Width of the third band of the optical superlattice −8 cos 6x + 8 cos 8x − 6 cos 10x

An atom on the infinite line has H = −d²/dx² + V with V = −8 cos 6x + 8 cos 8x − 6 cos 10x, of period π, in recoil units. Bound the width of band 3, counting the lowest as 1.

Bounds are rounded outwards (lower ones down, upper ones up). Percentages, and bounds on the width for this V, come from the printed numbers.

V is even, so by Floquet theory gap n lies between the levels aₙ and bₙ that grow out of cos nx and sin nx. Band 3 runs from max(a₂, b₂) to min(a₃, b₃), and bounding all four as below shows that these are a₂ and a₃. Subdividing the period proves V ≥ v = −18, against −22 from the amplitudes alone.

a₂ is the second level among 1, cos 2x, cos 4x, …, where
V × 1 = −8 cos 6x + 8 cos 8x − 6 cos 10x
V cos 2x = −4 cos 4x + 4 cos 6x − 7 cos 8x + 4 cos 10x − 3 cos 12x
V cos 4x = −4 cos 2x + 4 cos 4x − 3 cos 6x − 4 cos 10x + 4 cos 12x − 3 cos 14x
V cos 6x = −4 + 4 cos 2x − 3 cos 4x − 4 cos 12x + 4 cos 14x − 3 cos 16x
V cos 8x = 4 − 7 cos 2x − 4 cos 14x + 4 cos 16x − 3 cos 18x
Twice the mean of f(H − E)g, for f and g up to cos 8x, is the matrix

  [−2E, 0, 0, −8, 8]
  [0, 4 − E, −4, 4, −7]
  [0, −4, 20 − E, −3, 0]
  [−8, 4, −3, 36 − E, 0]
  [8, −7, 0, 0, 64 − E]

At E = 2.35 its pivots in Gaussian elimination (exact in sign) are −4.70, 1.65, 7.95, 31.9 and −0.387. As two are negative, min–max gives a₂ < 2.35. On the omitted waves H − E ≥ q² + v − E, where q ≥ 10 is the wave number. So the Schur complement is at least the matrix minus Σ uuᵀ/(q² + v − E), with u each wave's column of couplings. For the lower bound take E = 2.28:

omitted | u | denominator
cos 10x | (−6, 4, −4, 0, 0) | 100 − 18 − 2.28 = 79.72
cos 12x | (0, −3, 4, −4, 0) | 144 − 18 − 2.28 = 123.72
cos 14x | (0, 0, −3, 4, −4) | 196 − 18 − 2.28 = 175.72
cos 16x | (0, 0, 0, −3, 4) | 256 − 18 − 2.28 = 235.72
cos 18x | (0, 0, 0, 0, −3) | 324 − 18 − 2.28 = 303.72

The entries that change are
(1, 1): −4.56 − 36/79.72 ≈ −5.01158
(1, 2): 0 + 24/79.72 ≈ 0.30105
(1, 3): 0 − 24/79.72 ≈ −0.30105
(2, 2): 1.72 − 16/79.72 − 9/123.72 ≈ 1.44655
(2, 3): −4 + 16/79.72 + 12/123.72 ≈ −3.70230
(2, 4): 4 − 12/123.72 ≈ 3.90301
(3, 3): 17.72 − 16/79.72 − 16/123.72 − 9/175.72 ≈ 17.33876
(3, 4): −3 + 16/123.72 + 12/175.72 ≈ −2.80239
(3, 5): 0 − 12/175.72 ≈ −0.06829
(4, 4): 33.72 − 16/123.72 − 16/175.72 − 9/235.72 ≈ 33.46144
(4, 5): 0 + 16/175.72 + 12/235.72 ≈ 0.14196
(5, 5): 61.72 − 16/175.72 − 16/235.72 − 9/303.72 ≈ 61.53144

The pivots become −5.01, 1.46, 7.91, 33.1 and 0.140. As only one is negative, a₂ ≥ 2.28.

a₃ is the second level among cos x, cos 3x, cos 5x, …, where
V cos x = −4 cos 5x + cos 9x − 3 cos 11x
V cos 3x = −4 cos 3x + 4 cos 5x − 3 cos 7x − 4 cos 9x + 4 cos 11x − 3 cos 13x
V cos 5x = −4 cos x + 4 cos 3x − 3 cos 5x − 4 cos 11x + 4 cos 13x − 3 cos 15x
V cos 7x = −3 cos 3x − 4 cos 13x + 4 cos 15x − 3 cos 17x
V cos 9x = cos x − 4 cos 3x − 4 cos 15x + 4 cos 17x − 3 cos 19x
Up to cos 9x the matrix is

  [1 − E, 0, −4, 0, 1]
  [0, 5 − E, 4, −3, −4]
  [−4, 4, 22 − E, 0, 0]
  [0, −3, 0, 49 − E, 0]
  [1, −4, 0, 0, 81 − E]

At E = 3.94 its pivots are −2.94, 1.06, 8.41, 21.3 and −1.80. As two are negative, a₃ < 3.94. For the lower bound take E = 3.7:

omitted | u | denominator
cos 11x | (−3, 4, −4, 0, 0) | 121 − 18 − 3.7 = 99.3
cos 13x | (0, −3, 4, −4, 0) | 169 − 18 − 3.7 = 147.3
cos 15x | (0, 0, −3, 4, −4) | 225 − 18 − 3.7 = 203.3
cos 17x | (0, 0, 0, −3, 4) | 289 − 18 − 3.7 = 267.3
cos 19x | (0, 0, 0, 0, −3) | 361 − 18 − 3.7 = 339.3

The entries that change are
(1, 1): −2.7 − 9/99.3 ≈ −2.7906
(1, 2): 0 + 12/99.3 ≈ 0.1208
(1, 3): −4 − 12/99.3 ≈ −4.1208
(2, 2): 1.3 − 16/99.3 − 9/147.3 ≈ 1.0778
(2, 3): 4 + 16/99.3 + 12/147.3 ≈ 4.2426
(2, 4): −3 − 12/147.3 ≈ −3.0815
(3, 3): 18.3 − 16/99.3 − 16/147.3 − 9/203.3 ≈ 17.9860
(3, 4): 0 + 16/147.3 + 12/203.3 ≈ 0.1676
(3, 5): 0 − 12/203.3 ≈ −0.0590
(4, 4): 45.3 − 16/147.3 − 16/203.3 − 9/267.3 ≈ 45.0790
(4, 5): 0 + 16/203.3 + 12/267.3 ≈ 0.1236
(5, 5): 77.3 − 16/203.3 − 16/267.3 − 9/339.3 ≈ 77.1349

The pivots become −2.79, 1.08, 8.82, 20.7 and 2.77. As only one is negative, a₃ ≥ 3.7.

So 1.35 ≤ a₃ − a₂ ≤ 1.66. With other numbers of waves in each sector:

waves | a₂ | a₃ | uncertainty/width | time
2 | [−2.4, 4.1] | [3.0, 5.1] | 595% | 2 ms
3 | [2.12, 3.06] | [3.55, 4.30] | 117% | 2 ms
4 | [2.15, 2.83] | [3.65, 4.11] | 79% | 2 ms
5 | [2.280, 2.348] | [3.70, 3.94] | 21% | 2 ms
6 | [2.286, 2.321] | [3.724, 3.821] | 9.1% | 2 ms
7 | [2.2894, 2.2972] | [3.7349, 3.7370] | 0.69% | 2 ms
8 | [2.2900, 2.2915] | [3.73506, 3.73557] | 0.14% | 2 ms
9 | [2.29011, 2.29053] | [3.73507, 3.73553] | 0.061% | 2 ms
10 | [2.290137, 2.290157] | [3.735088, 3.735188] | 0.0083% | 2 ms
11 | [2.2901385, 2.2901404] | [3.735092, 3.735105] | 0.0010% | 2 ms

The width therefore lies in [1.4449516, 1.4449665], about 29% of the free value 9 − 4.

A band's Wannier function is centred on x = 0 if its two edges have the same parity, and on π/2 otherwise (Kohn, Zak). Certified with up to 24 waves, and rounded outwards:

band | bottom | top | centre
1 | a₀ ≥ −1.94 | b₁ ≤ −1.61 | π/2
2 | a₁ ≥ −0.10 | b₂ ≤ 1.19 | π/2
3 | a₂ ≥ 2.29 | a₃ ≤ 3.74 | 0
4 | b₃ ≥ 11.73 | b₄ ≤ 13.45 | 0
5 | a₄ ≥ 19.75 | a₅ ≤ 23.37 | 0

Changing one amplitude:

amplitude of cos 10x | width of band 3
6 | [1.56, 1.57]
0 | [1.56, 1.57]
−3 | [1.52, 1.53]
−6 | [1.44, 1.45]
−12 | [1.21, 1.22]
−18 | [0.928, 0.929]